Bounds on the charge dispersion of a superconducting island with Josephson energy −10 cos φ − 4 cos 2φ + 6 cos 4φ

A superconducting island has H = 4(n − g)² + V in units of its charging energy e²/2C, with V = −10 cos φ − 4 cos 2φ + 6 cos 4φ. The phase φ has period 2π, and n = −i d/dφ counts Cooper pairs, with no cut-off. The offset charge is g. Bound the charge dispersion, Δ, which is the ground energy at g = ½ minus that at g = 0.

Bounds, including derived ones, are rounded outwards (lower ones down, upper ones up). The relative width of Δ's interval comes from the printed numbers.

Gauging g away makes ψ periodic at g = 0 and antiperiodic at g = ½. Let E₀ be the lowest periodic level, and E₊ and E₋ the lowest even and odd antiperiodic ones, so that Δ = min(E₊, E₋) − E₀. In z = cos φ, V = 48z⁴ − 56z² − 10z + 10. Each of these states has the sign of a known function G, so μₜ = ∫zᵗ Gψ dφ are moments of a positive measure (Handy and Bessis). Write (H − E)Gh = GR, with primes for d/dz. Then ∫GRψ = 0 for h = zᵗ is their recursion, and their Hankel minors are nonnegative.
For E₀, with G = 1 and μ₀ = 1:
  R = (4z² − 4)h″ + 4zh′ + (48z⁴ − 56z² − 10z + 10 − E)h
  48μₜ₊₄ − 56μₜ₊₂ − 10μₜ₊₁ + [2(2t² + 5) − E]μₜ − 4t(t − 1)μₜ₋₂ = 0
  μ₄ = (−10 + E + 10μ₁ + 56μ₂)/48
  μ₅ = (−14μ₁ + Eμ₁ + 10μ₂ + 56μ₃)/48
  μ₆ = (−22 + 7E + 70μ₁ + 236μ₂ + 6Eμ₂ + 60μ₃)/288
  μ₂μ₄ − μ₃² = (−10μ₂ + Eμ₂ + 10μ₁μ₂ + 56μ₂² − 48μ₃²)/48 ≥ 0
For E₊, with G = cos(φ/2) and μ₀ = 1:
  R = (4z² − 4)h″ + (8z − 4)h′ + (48z⁴ − 56z² − 10z + 11 − E)h
  48μₜ₊₄ − 56μₜ₊₂ − 10μₜ₊₁ + [(4t² + 4t + 11) − E]μₜ − 4tμₜ₋₁ − 4t(t − 1)μₜ₋₂ = 0
  μ₄ = (−11 + E + 10μ₁ + 56μ₂)/48
  μ₅ = (4 − 19μ₁ + Eμ₁ + 10μ₂ + 56μ₃)/48
  μ₆ = (−29 + 7E + 118μ₁ + 182μ₂ + 6Eμ₂ + 60μ₃)/288
  μ₂μ₄ − μ₃² = (−11μ₂ + Eμ₂ + 10μ₁μ₂ + 56μ₂² − 48μ₃²)/48 ≥ 0
For E₋, with G = sin(φ/2) and μ₀ = 1:
  R = (4z² − 4)h″ + (8z + 4)h′ + (48z⁴ − 56z² − 10z + 11 − E)h
  48μₜ₊₄ − 56μₜ₊₂ − 10μₜ₊₁ + [(4t² + 4t + 11) − E]μₜ + 4tμₜ₋₁ − 4t(t − 1)μₜ₋₂ = 0
  μ₄ = (−11 + E + 10μ₁ + 56μ₂)/48
  μ₅ = (−4 − 19μ₁ + Eμ₁ + 10μ₂ + 56μ₃)/48
  μ₆ = (−29 + 7E + 22μ₁ + 182μ₂ + 6Eμ₂ + 60μ₃)/288
  μ₂μ₄ − μ₃² = (−11μ₂ + Eμ₂ + 10μ₁μ₂ + 56μ₂² − 48μ₃²)/48 ≥ 0

An h with R > 0 contradicts this, and so excludes E. For G = 1 and E = −7.2,
  h = z⁶ + 3z⁵ + 0.5z⁴ − 3.8z³ − 4.3z² − 4.5z − 1.85
  h′ = 6z⁵ + 15z⁴ + 2z³ − 11.4z² − 8.6z − 4.5
  h″ = 30z⁴ + 60z³ + 6z² − 22.8z − 8.6
  R = 48z¹⁰ + 144z⁹ − 32z⁸ − 360.4z⁷ − 103.2z⁶ + 343.4z⁵ + 110.6z⁴ − 147.16z³ − 18.16z² + 14.3z + 2.58
R is positive for −1 < z < 1, with minimum 0.044 at z ≈ 0.553. Here h changes sign at z ≈ −0.600. Kept only where h < 0, so that hR < 0, the test function is a trial state of energy below E, so E₀ < −7.2.
For G = cos(φ/2) and E = −8.7,
  h = −z⁴ + 2z² − 0.3z + 0.96
  h′ = −4z³ + 4z − 0.3
  h″ = −12z² + 4
  R = −48z⁸ + 152z⁶ − 4.4z⁵ − 165.62z⁴ + 12.8z³ + 84.64z² − 33.91z + 4.112
R is positive for −1 < z < 1, with minimum 0.14 at z ≈ 0.841. As h > 0 too, the local energy E + R/h exceeds E, and E₊ > −8.7 (Barta).
The table has the best bounds found as more moments are used, each with an exactly checked h. Diagonalization guides the search for E.

moments up to | E₀ | E₊ | E₋ | Δ | seconds
z⁴ | [−14.2, 12.1] | [−13.3, 13.1] | [−13.3, 13.1] | ≤ 27.3 | 0.1
z⁶ | [−11.8, −3.0] | [−11.9, −2.9] | [−3.0, 11.6] | ≤ 8.9 | 0.1
z⁸ | [−8.9, −4.6] | [−8.3, −6.3] | [−0.4, 5.7] | ≤ 2.6 | 0.1
z¹⁰ | [−7.56, −7.27] | [−7.56, −7.26] | [1.34, 2.19] | ≤ 0.3 | 0.1
z¹² | [−7.465, −7.36] | [−7.432, −7.386] | [1.66, 1.80] | ≤ 0.079 | 0.2
z¹⁶ | [−7.41598, −7.41511] | [−7.41102, −7.41065] | [1.74123, 1.7422] | [0.00409, 0.00533] | 0.3
z²⁰ | [−7.4155497, −7.4155460] | [−7.4108247, −7.4108232] | [1.7416499, 1.7416536] | [0.0047213, 0.0047265] | 0.4

The last interval for Δ has a width of 0.0011 times its midpoint. At g = ½ the ground state is even about φ = 0 in this gauge, and the first excitation energy lies in [9.1524731, 9.1524783].

The same method gives Δ as the capacitance is scaled, with V and the unit of energy kept.

factor | Δ
0.5 | [0.104252, 0.104341]
1 | [0.0047213, 0.0047265]
2 | [0.000067668, 0.000067711]
3 | [0.0000028831, 0.0000028856]